Jaynes–Cummings–Hubbard model on the rhombic chain at filling 1/2

Each site of the infinite rhombic chain (each hub A is linked to the next through two B sites in parallel) holds any number of photons a, and one two-level atom with lowering operator σ, so that n = a†a + σ†σ counts excitations. An A site (1/3 of all) has 4 neighbours, and a B site has 2 neighbours.
H = −Σ_⟨ij⟩ K_ij + Σ u_i, with K_ij = a_i†a_j + h.c. and u = −40σ†σ − 40(a†σ + σ†a).
Bound e, the lowest energy per site at mean density ⟨n⟩ = 1/2.

Bounds and percentage ranges are rounded outwards (lower ends down, upper ends up), and the tail's coefficients down. Gaps and other percentages come from the printed numbers.

Anderson's bound writes H as a sum of overlapping cluster Hamiltonians h, each at least its lowest level. A chemical potential handles the density: replacing u by v = u + 65n shifts e by 32.5. Each h conserves N = Σ n, so small N can be diagonalized (levels at or near the minimum are rounded down, to certified floors). For the tail of large N, h is bounded by a sum of one-site floors, since ±K_ij ≤ n_i + n_j, and a tangent to the lower polariton, −20 − √(400 + 1600n), gives u ≥ −4761/98 − (800/49)n.
A bond, from A to B, has h = −K₁₂ + ¼v₁ + ½v₂. For N = 0…3 the lowest levels are 0, −0.1807, 0.166, 12.461. For whole n the floor is 11.168n − 12.146 ≥ 10n − 12.146 on A and (2287/98)n − 24.291 ≥ 10n − 24.291 on B, so h ≥ 10N − 36.437, which is at least 3.563 from N = 4 on. So e ≥ −32.5 + 4/3 × (−0.1807) ≥ −32.741.

For the star of bonds around an A site, let h be u + 64.7n at the centre, plus the mean of 2u + 129.4n − 4K over its 4 neighbours. For N = 0…6 the lowest levels are 0, −0.582, −0.739, −0.7623, −0.652, −0.149, 24.26. For whole n the floor is 44.373n − 4761/98 ≥ 23.1n − 4761/98 on the centre and 23.186n − 24.291 ≥ 23.1n − 24.291 on each of 4 tips, so h ≥ 23.1N − 145.75, which is at least 15.95 from N = 7 on. The stars add up to H with u replaced by u + 64.7n, so e ≥ −32.35 + 1/3 × (−0.7623) ≥ −32.605.

Trial states bound e from above. The best Gutzwiller product of one-site states that was found has probabilities P(0), P(1), … ≈ 0.495, 0.505, <0.001, … with |⟨a⟩| = 0.28 and |⟨σ⟩| = 0.43 on A, and 0.503, 0.497, <0.001, … with |⟨a⟩| = 0.27 and |⟨σ⟩| = 0.43 on B. From its unrounded amplitudes, on-site energy −32.3505 and hopping −0.2041 give e ≤ −32.554. Products of clusters of 2 and 1 sites, holding 1/4 of the bonds, give −32.560. Matrix-product states of bond dimension 2, 4, 8 and 12 give −32.578, −32.584, −32.584 and −32.584.

In the table, a cluster's bonds first have equal weights within a class, each with its share of its ends. Then each u, n and bond gets its own weight. The chemical potential is optimized for every entry. Sectors up to the listed N (lower for a row's smaller clusters) are certified one by one, on symmetric states, which hold the lowest level by Perron–Frobenius. A double star is a bond and every bond that touches it. 'With all neighbours' adds every adjacent site, and all bonds among them. Gaps from the reweighted bounds to −32.584 are relative to T = 0.236, the size of the hopping energy in the matrix-product state.
clusters | sites | N ≤ | states in the largest sector | e ≥ (equal) | e ≥ (reweighted) | gap | seconds
bonds | 2 | 18 | 72 | −32.739 | −32.739 | 66% | 0.1
pairs of adjacent bonds | 3, 3 | 7 | 106 | −32.636 | −32.635 | 22% | 0.3
4-rings | 4 | 8 | 421 | −32.634 | −32.634 | 21% | 0.2
stars | 5, 3 | 10 | 989 | −32.613 | −32.601 | 7.2% | 0.5
double stars | 6 | 18 | 210781 | −32.611 | −32.602 | 7.6% | 59
bonds with all neighbours | 6 | 12 | 43095 | −32.606 | −32.602 | 7.6% | 7

Once averaged over the lattice's symmetries, a state has the same ⟨n⟩, ⟨u⟩ and ⟨K⟩ throughout each class, and reweighting exploits that. The optimum of the equally weighted stars has these uncertified averages:
part | averages | its best share of the class's u or K
α: 1 A site of degree 4 | ⟨n⟩ = 0.51, ⟨u⟩ = −33.26 | 0.99
β: 4 B sites of degree 1 | ⟨n⟩ = 0.42, ⟨u⟩ = −27.35 | 1.00
4 bonds α–β | ⟨K⟩ = 0.19 | 1.00
γ: 1 B site of degree 2 | ⟨n⟩ = 0.52, ⟨u⟩ = −33.68 | <0.01
δ: 2 A sites of degree 1 | ⟨n⟩ = 0.74, ⟨u⟩ = −47.84 | 0.01
2 bonds γ–δ | ⟨K⟩ = 0.22 | <0.01
After reweighting, and leaving out any cluster whose bonds get almost no weight, ⟨u⟩ = −33.33 on A sites, ⟨u⟩ = −31.86 on B sites and ⟨K⟩ = 0.19 on bonds. Leaving the weights of n, of u or of the bonds unoptimized gives −32.607, −32.607 or −32.612. With all weights free, also making equivalent sites agree on every P(n) up to n = 4 adds nothing visible. Thus −32.601 ≤ e ≤ −32.584, and the Gutzwiller bound is too high by 12% to 20% of T.

With the hopping scaled by s, using reweighted stars:
s | e ≥ | Gutzwiller e ≤
1/4 | −32.418 | −32.407
1/2 | −32.477 | −32.455
3/4 | −32.538 | −32.504
5/4 | −32.665 | −32.606
3/2 | −32.731 | −32.659
2 | −32.868 | −32.769
As e is concave in s, the true hopping energy at s = 1 is at least (−32.868 + 32.584)/1 = −0.284 and at most (−32.584 + 32.418)/0.75 < −0.221.